Is there a gap in a weighted Motzkin chain?

Each site of an infinite chain has the states |0⟩, |u⟩, |d⟩, and H = Σhᵢ, where hᵢ acts on 2 consecutive sites as P₁ + P₂ + P₃ + P₄, with orthogonal projectors on
P₁: 2|0u⟩ − |u0⟩
P₂: 2|d0⟩ − 3|0d⟩
P₃: |00⟩ − 4|ud⟩
P₄: |du⟩
Bound Δ, the infimum of the positive spectrum over all finite defects and domain walls between zero-energy states.

All bounds are rounded outwards (lower ones down, upper ones up). The percentage width comes from the printed bounds, as does the percentage after “at least”, which is rounded down.

The moves conserve the count N(u) − N(d). Up to period 3, the repeating patterns on which no term acts are u and d.

Upper bounds. H maps a finite defect in such patterns only to other shapes and positions of it, and any positive level among these is at least Δ (z is the Bloch phase per step, tried at ±1). A search of hundreds of defects for low levels gave these examples:
- …uuu 0 uuu… only hops, in steps of 1. On it 5H = 5 − 2z − 2z⁻¹. At z = 1 this is 1/5.
- …ddd 0 ddd… only hops, in steps of 1. On it 13H = 13 − 6z − 6z⁻¹. At z = 1 this is 1/13.

On 3 sites, h₁+h₂ splits the strings on which it acts into connected classes:
000 0ud u0d ud0: [[130,−260,0,−260], [−260,1924,−442,0], [0,−442,986,−510], [−260,0,−510,1380]]/1105, characteristic polynomial 18785x⁴ − 75140x³ + 90460x² − 30640x + 256, eigenvalues 0.00857, 0.551, 1.45, 1.99
00u 0u0 u00 uud udu: [[73,−34,0,0,−20], [−34,85,−34,0,0], [0,−34,22,−20,0], [0,0,−20,80,0], [−20,0,0,0,165]]/85, characteristic polynomial (x − 1)(7225x⁴ − 28900x³ + 34969x² − 12138x + 16), eigenvalues 0.00132, 0.597, 1, 1.40, …
00d 0d0 udd d00 dud: [[166,−102,−52,0,0], [−102,221,0,−102,0], [−52,0,208,0,0], [0,−102,0,81,−52], [0,0,0,−52,429]]/221, eigenvalues 0.0178, 0.502, 1, 1.50, …
0uu u0u uu0: [[4,−2,0], [−2,5,−2], [0,−2,1]]/5, eigenvalues 0, 3/5, 7/5
0du d0u du0: [[110,−30,0], [−30,72,−26], [0,−26,78]]/65, characteristic polynomial (x − 2)(65x² − 130x + 56), eigenvalues (65 − 3√65)/65, (65 + 3√65)/65, 2
0dd d0d dd0: [[9,−6,0], [−6,13,−6], [0,−6,4]]/13, eigenvalues 0, 7/13, 19/13
duu (and 1 more with this spectrum): 1

Lower bounds. Let εₘ be the least nonzero level of m consecutive terms with open ends. Terms more than 1 apart commute, so their products are ≥ 0, and ‖h‖ ≤ 1. Squaring the block and adding its translates, as Knabe did, then gives Δ ≥ (mεₘ − 1)/(m − 1), which no length below makes positive. More flexibly, a semidefinite program makes Σᵢⱼhᵢhⱼ/(m − |i − j|) − γΣhᵢ/m + Y⊗1 − 1⊗Y ≥ 0 on the block, where Y acts on the excited states of m − 1 terms, within each class of strings that they connect. Over all translates Y cancels and only distant products are missing, so H² ≥ γH and Δ ≥ γ.
m | largest matrix | εₘ ≥ | in the class of | unknowns in Y | γ | seconds
2 | 5 | 0.00132 | 00u | 4 | fails (≈ −0.98) | 0.03
3 | 12 | 0.00132 | 00uu | 54 | 0.0769230 | 0.07
4 | 30 | 0.00131 | 00uuu | – | not run | 0.02
5 | 76 | 0.00131 | 00uuuu | – | not run | 0.05
6 | 196 | 0.00131 | 00uuuuu | – | not run | 0.2

What mattered at m = 3. Each version of that inequality is limited by a worst block state (uncertified), whose products at distance 0, 1, … add up to about the best γ, in units of its energy. With Y = 0 it has 3, 50, 47% of its energy on successive terms, whereas Y forces equal shares.
version | % of its energy in the leading parts of h | products by distance | γ
Y = 0 | P₃: 49, P₄: 47, P₁: 4 | 1.000, −1.499, 0.002 | none
no products beyond distance 1 | P₂: 42, P₁: 28, P₃: 23, P₄: 7 | 1.0000, −0.9510 | 0.0490
full | P₂: 100 | 1.0000, −0.9231, ≈0 | 0.0769230

So 0.0769230 ≤ Δ ≤ 1/13, a width of under 0.001% of the upper bound. The level ε₆ ≤ 0.00132, with ≈0, ≈0, <1, 3, 50, 47% of its energy on successive terms, lies at least 98% below Δ: the ends put it inside the bulk gap.